Umbrella motion of nitramide

Let x measure the pyramidal distortion at the N of NH₂ in nitramide (SMILES N[N+](=O)[O-]), as mass-weighted distance from planarity along a relaxed path, in units of 0.75 √u Å. In cm⁻¹, on the whole line,

H = −30 d²/dx² + V, V = −2582.5x² + 1969.2x⁴.

V was fitted to MP2/def2-TZVPP energies for |x| ≤ 1.0 (rms error 10 cm⁻¹); the rounded numbers define H. Bound the lowest even and odd levels, E₀ and E₁, and their difference δ. All claims are about this model, not about experiment.

Bounds, including derived ones and any figure marked "at most", are rounded outwards (lower ones down, upper ones up). Widths, ratios and the percentage come from the printed numbers.

V has minima of −846.7 at x = ±0.810, with harmonic quantum 787.3. A tangent to V as a function of x² is an oscillator that lies under it:

V ≈ −857.8 + 16.844x² + 1969.2(x² − 0.66)².

Dropping the last term gives E₀ ≥ −836, from −857.8 + √(30·16.844). That falls short of the best upper bound below by 97% of the zero-point energy, 359.6. The tangent at x² = 0.69 gives E₁ ≥ −747, from −937.5 + 3√(30·134.996).

Bazley and Fox keep part of what was dropped: R² ≥ RPR for any projector P. For that take

V = −7876.8 + 5294.3x² + 1969.2(x² − 2)².

Its oscillator has states |n⟩ at −7876.8 + 398.534(2n + 1), and R = x² − 2 has ⟨n|R|n⟩ = 0.03764(2n + 1) − 2 and ⟨n + 2|R|n⟩ = 0.03764√((n + 1)(n + 2)). The rest of V is 1969.2R². With P on the first N states of a given parity, only finitely many levels move. For N = 1, R|0⟩ = −1.962|0⟩ + 0.05323|2⟩, so the even block is

[104.9, −205.7; −205.7, −5878.6],

with lowest eigenvalue at least −5886; the first unmoved even level is −4290. The smaller of the two bounds E₀, and is still below the tangent bound. Upper ends in the table are Ritz values in the same N + 1 states.

N | E₀ | E₁ | δ | width/final δ | time
1 | [−5886, −105] | [−5092, −82] | [−4987, 5804] | 810 | 8 ms
2 | [−4301, −280] | [−3514, −316] | [−3234, 3985] | 540 | 8 ms
4 | [−1208, −472] | [−577, −468] | [−105, 740] | 63 | 9 ms
6 | [−487.95, −487.04] | [−474.18, −473.64] | [12.8, 14.4] | 0.12 | 10 ms
8 | [−487.0599, −487.0584] | [−473.6701, −473.6686] | [13.3883, 13.3913] | 0.00022 | 10 ms
10 | [−487.058659, −487.058616] | [−473.6687259, −473.6687200] | [13.389890, 13.389939] | 3.7×10⁻⁶ | 10 ms

The two brackets separate at N = 6. At N = 4 the lower bound on E₀ is off by at most 730 and the upper one by at most 16. The last row also gives E₂ in [31.99372, 31.99406] and E₃ in [237.52701, 237.52711]. Since E₀ < V(0) = 0, the ground state of nitramide dips at planarity; the higher eigenvalues of the last row's matrices show that exactly 2 levels lie below the barrier. The splitting is 401.41 to 401.43 GHz. E₃ − E₂ is 15 times δ. The semiclassical estimate 787.3·exp(−2.721)/√(eπ) = 17.7, with the barrier integral at the harmonic level, is 1.32 times δ.

With the same V and other masses, and R chosen afresh for each:

change | kinetic coefficient | N | E₀ | δ | lower end/13.389890
D for H throughout | 18.1 | 12 | [−557.849, −557.848] | [2.4236, 2.4237] | 0.181
T for H throughout | 13.9 | 12 | [−590.980, −590.979] | [0.82016, 0.82017] | 0.0613

Gaps and ratios use the printed bounds unless stated. Intermediate decimals and uncertified values are each rounded from full precision. The final bounds are the row N = 10, and the worked block is the row N = 1.